A wire network of seven cells at flux 1/8 per square

· 1 2 ·
3 4 2 2
3 3 5 ·
6 7 · ·

Equal digits mark the unit squares of one cell, and thin wires follow the cells' outlines. With f = 1/8 flux quanta per square, bound the lowest eigenvalue λ of (−i d/ds − a)², where a is the vector potential along a wire and junctions are Kirchhoff. In a superconductor, λ sets the Little–Parks shift of Tc.

Bounds are rounded outwards (lower ones down, upper ones up). Percentages come from the printed bounds.

From the picture's lower left corner, the junctions are at A(2, 4), B(1, 3), C(2, 3), D(2, 2), E(3, 2), F(0, 1), G(1, 1), H(2, 1), I(1, 0). A ring of length P whose flux is δ from an integer costs at least (2πδ/P)². Share out each wire's kinetic energy among rings:

cells enclosed | wires | P | flux | level | share | share×level ≥
1 | AB AC BC | 4 | 1/8 | π²/256 | 1/2 | 0.0192
1, 2 | AB AE BC CD DE | 10 | 1/2 | π²/100 | 1/2 | 0.0493
2, 5 | AC AE CD DH EH | 10 | 1/2 | π²/100 | 1/2 | 0.0493
3, 6 | BD BF DH FI GH GI | 10 | 1/2 | π²/100 | 1/4 | 0.0246
3, 7 | BD BF DH FG GI HI | 10 | 1/2 | π²/100 | 1/4 | 0.0246
6, 7 | FG FI GH HI | 6 | 1/4 | π²/144 | 1/2 | 0.0342
3, 5, 6 | BD BF DE EH FI GH GI | 12 | 5/8 | π²/256 | 1/4 | 0.0096
3, 5, 7 | BD BF DE EH FG GI HI | 12 | 5/8 | π²/256 | 1/4 | 0.0096

No wire's shares may exceed 1 in all, and each wire collects share×level from every ring through it. The phase θ is for later.

wire | cells beside it | ℓ | θ = 2πf∫x dy | share used | cost per probability
AB | 1 | 2 | −π/4 | 1 | 0.0192 + 0.0493 = 0.0685
AC | 1, 2 | 1 | −π/2 | 1 | 0.0192 + 0.0493 = 0.0685
AE | 2 | 5 | −7π/4 | 1 | 0.0493 + 0.0493 = 0.0986
BC | 1, 4 | 1 | 0 | 1 | 0.0192 + 0.0493 = 0.0685
BD | 3, 4 | 2 | −π/4 | 1 | 0.0246 + 0.0246 + 0.0096 + 0.0096 = 0.0684
BF | 3 | 3 | 0 | 1 | 0.0246 + 0.0246 + 0.0096 + 0.0096 = 0.0684
CD | 2, 4 | 1 | −π/2 | 1 | 0.0493 + 0.0493 = 0.0986
DE | 2, 5 | 1 | 0 | 1 | 0.0493 + 0.0096 + 0.0096 = 0.0685
DH | 3, 5 | 1 | −π/2 | 1 | 0.0493 + 0.0246 + 0.0246 = 0.0985
EH | 5 | 2 | −3π/4 | 1 | 0.0493 + 0.0096 + 0.0096 = 0.0685
FG | 3, 6 | 1 | 0 | 1 | 0.0246 + 0.0342 + 0.0096 = 0.0684
FI | 6 | 2 | 0 | 1 | 0.0246 + 0.0342 + 0.0096 = 0.0684
GH | 3, 7 | 1 | 0 | 1 | 0.0246 + 0.0342 + 0.0096 = 0.0684
GI | 6, 7 | 1 | −π/4 | 1 | 0.0246 + 0.0246 + 0.0096 + 0.0096 = 0.0684
HI | 7 | 2 | −π/2 | 1 | 0.0246 + 0.0342 + 0.0096 = 0.0684

The cheapest wire bounds the whole, so λ ≥ 0.0684, set by BD, BF, FG, FI, GH, GI and HI. From above, London's trial state has constant modulus. If its phase winds (0, 0, 1, 0, 0, 0, 0) times around the cells, its loop currents 2πj obey Kirchhoff's equations, with lengths as resistances and winding − flux as the source:

4j₁ − j₂ − j₄ = −1/8
−j₁ + 8j₂ − j₄ − j₅ = −3/8
8j₃ − 2j₄ − j₅ − j₆ − j₇ = 1 − 3/8
−j₁ − j₂ − 2j₃ + 4j₄ = −1/8
−j₂ − j₃ + 4j₅ = −1/8
−j₃ + 4j₆ − j₇ = −1/8
−j₃ − j₆ + 4j₇ = −1/8

Thus j ≈ (−0.0538, −0.0611, 0.0617, −0.0292, −0.0311, −0.0211, −0.0211), and Σj×(right side) ≈ 0.08101. Times 4π², over the total length 26, this gives λ ≤ 0.1231. The windings (0, 1, 1, 0, 0, 0, 0) give the next-lowest value, 0.1561.

Solving on each wire gives an exact count. The levels below k² number Σ⌊kℓ/π⌋ plus the negative pivots of the Hermitian matrix with diagonal Σ cot kℓ and off-diagonals −Σexp(iθ)/sin kℓ.

Here every kℓ is below π, so only the pivots count.

k | pivots, A to I | count
0.3378 | 3.98, 5.32, 3.29, 4.93, 2.67, 3.87, 6.19, 3.06, 0.00028 | 0
0.3379 | 3.97, 5.32, 3.29, 4.93, 2.67, 3.87, 6.19, 3.06, −0.0025 | 1

The count gives 0.114108 ≤ λ ≤ 0.114177. The rings reach 60% of that upper bound, and London's exceeds it by 7.8%.

The three methods at this and other fields:

flux f | rings' bound, best shares | λ | London's bound | windings
1/16 | 0.0294 | 0.0468 to 0.0469 | 0.0483 | (0, 0, 0, 0, 0, 0, 0)
1/8 | 0.0685 | 0.114108 to 0.114177 | 0.124 | (0, 0, 1, 0, 0, 0, 0)
3/16 | 0.0550 | 0.103 to 0.104 | 0.108 | (0, 1, 1, 0, 0, 0, 0)
1/4 | 0.0554 | 0.125 to 0.126 | 0.156 | (0, 1, 1, 0, 0, 0, 0)
3/8 | 0.0986 | 0.177 to 0.178 | 0.378 | (0, 1, 1, 1, 0, 0, 0)
1/2 | 0.131 | 0.205 to 0.206 | 0.442 | (0, 1, 1, 1, 1, 0, 1)